Barta's bound for the Heisenberg model on a 17-site fragment of the honeycomb lattice

For 17 spins 1/2, H = Σ Sᵢ·Sⱼ over 19 bonds: 1–2, 1–3, 2–4, 3–6, 4–7, 5–8, 6–7, 6–9, 7–10, 8–9, 8–11, 9–12, 10–13, 12–13, 12–14, 13–15, 14–16, 15–17, 16–17. Bound the lowest energy E with total Sᶻ = 1/2, and the step from E to the lowest energy with Sᶻ = 3/2.

Bounds are rounded outwards (lower ones down, upper ones up) unless marked “about”. Errors and the step's range come from the printed bounds.

Rotating the sublattice {1,4,6,8,10,12,15,16} by π about z (Marshall) makes every exchange element −1/2, so E ≥ min Hψ/ψ for any ψ > 0 on the 24,310 configurations with 8 spins down. By Lieb–Mattis the ground state has spin (9 − 8)/2 = 1/2, so E is its energy. If a counts antiparallel bonds, ψ = 1 has Hψ/ψ = 4.75 − a. As a is at most 19 and averages 19×2×8×9/(17×16) = 171/17, −14.25 ≤ E ≤ −5.308.

Take ψ = tᵃ with t = 1.34. Exchanging an antiparallel bond's spins adds −½t^(the change in a) to the diagonal energy. The worst configuration at each a:
a | configurations | down spins of the worst | Hψ/ψ
19 | 1 | {1,4,6,8,10,12,15,16} | −4.75 − ½(8t⁻² + 6t⁻³ + 5t⁻⁴) ≥ −9.000
18 | 3 | {2,3,7,8,9,13,14,17} | −4.25 − ½(2 + 8t⁻² + 6t⁻³ + 2t⁻⁴) ≥ −9.035
17 | 18 | {2,3,7,8,10,12,15,16} | −3.75 − ½(1 + 3t⁻¹ + 10t⁻² + 2t⁻³ + t⁻⁴) ≥ −8.725
16 | 86 | {2,3,7,8,9,13,15,16} | −3.25 − ½(6 + t⁻¹ + 5t⁻² + 3t⁻³ + t⁻⁴) ≥ −8.794
15 | 280 | {1,4,6,8,9,10,15,16} | −2.75 − ½(t⁴ + 3 + 3t⁻¹ + 6t⁻² + 2t⁻³) ≥ −9.068
14 | 843 | {1,4,7,8,9,12,15,16} | −2.25 − ½(t² + t + 6 + 2t⁻¹ + 4t⁻²) ≥ −8.678
13 | 1783 | {1,2,6,8,9,10,15,16} | −1.75 − ½(t⁴ + t² + 5 + 4t⁻¹ + 2t⁻²) ≥ −8.810
12 | 3134 | {1,4,8,9,10,12,13,16} | −1.25 − ½(t⁴ + t³ + 2t + 4 + t⁻¹ + 3t⁻²) ≥ −8.614
11 | 4093 | {1,2,6,8,9,10,16,17} | −0.75 − ½(t⁴ + 3t² + t + 4 + 2t⁻¹) ≥ −8.472
10 | 4328 | {1,2,8,9,10,12,13,16} | −0.25 − ½(t⁴ + 2t³ + 2t² + t + 3 + t⁻²) ≥ −8.513
9 | 3950 | {1,3,4,5,12,13,14,15} | 0.25 − ½(t⁴ + 2t³ + 3t² + t + 1 + t⁻²) ≥ −7.911
8 | 3005 | {1,3,5,10…14} | 0.75 − ½(t⁴ + 3t³ + 2t² + 2) ≥ −7.267
7 | 1754 | {1,2,5,8,9,10,12,13} | 1.25 − ½(t⁴ + 3t³ + 3t²) ≥ −6.665
6 | 733 | {1,3,5,8,10,11,13,15} | 1.75 − ½(2t⁴ + 2t³ + 2t²) ≥ −5.676
5 | 231 | {4,5,7,8,10,11,13,15} | 2.25 − ½(3t⁴ + 2t²) ≥ −4.382
4 | 58 | {1,2,4,5,7,8,10,11} | 2.75 − ½(2t⁴ + t³ + t²) ≥ −2.576
3 | 10 | {1,2,3,5,6,8,9,11} | 3.25 − ½(2t⁴ + t²) ≥ −0.872
So E ≥ −9.068. Raising t worsens the row a = 15, and lowering it a = 18. Numerically, those values of a hold 18% and 3.7% of the true state's weight.

For comparison, H is the sum of the stars of 2 and 3 bonds around {1,4,6,8,10,12,15,16}, with the minima −(2 + 2)/4 and −(3 + 2)/4, so E ≥ −5×1 − 3×1.25 = −8.75.

The eigenvector certifies −7.84019 ≤ E ≤ −7.84018. Barta's and Rayleigh's bounds, each optimized, with parameters counted after symmetry and errors relative to that upper end:
  tᵃ (1 parameter): −9.066 (16%) and −7.425 (5.3%)
  a factor per bond and site (19 parameters, 0.3 s): −8.443 (7.7%) and −7.560 (3.6%)
  + pairs at distance 2 (34 parameters, 1 s): −8.315 (6.1%) and −7.712 (1.6%)
  + all pairs (66 parameters, 5 s): −8.110 (3.4%) and −7.817 (0.30%)
Rayleigh's best t is about 1.590, and at its unrounded value Barta's bound is about −12.5.

With 7 spins down, such functions give [−7.801, −7.467]. So by them alone the step lies between −7.801 + 7.817 = 0.016 and −7.467 + 8.11 = 0.643. That sector's eigenvector certifies [−7.49291, −7.49290], and the two eigenvectors narrow the difference to [0.34727, 0.34729].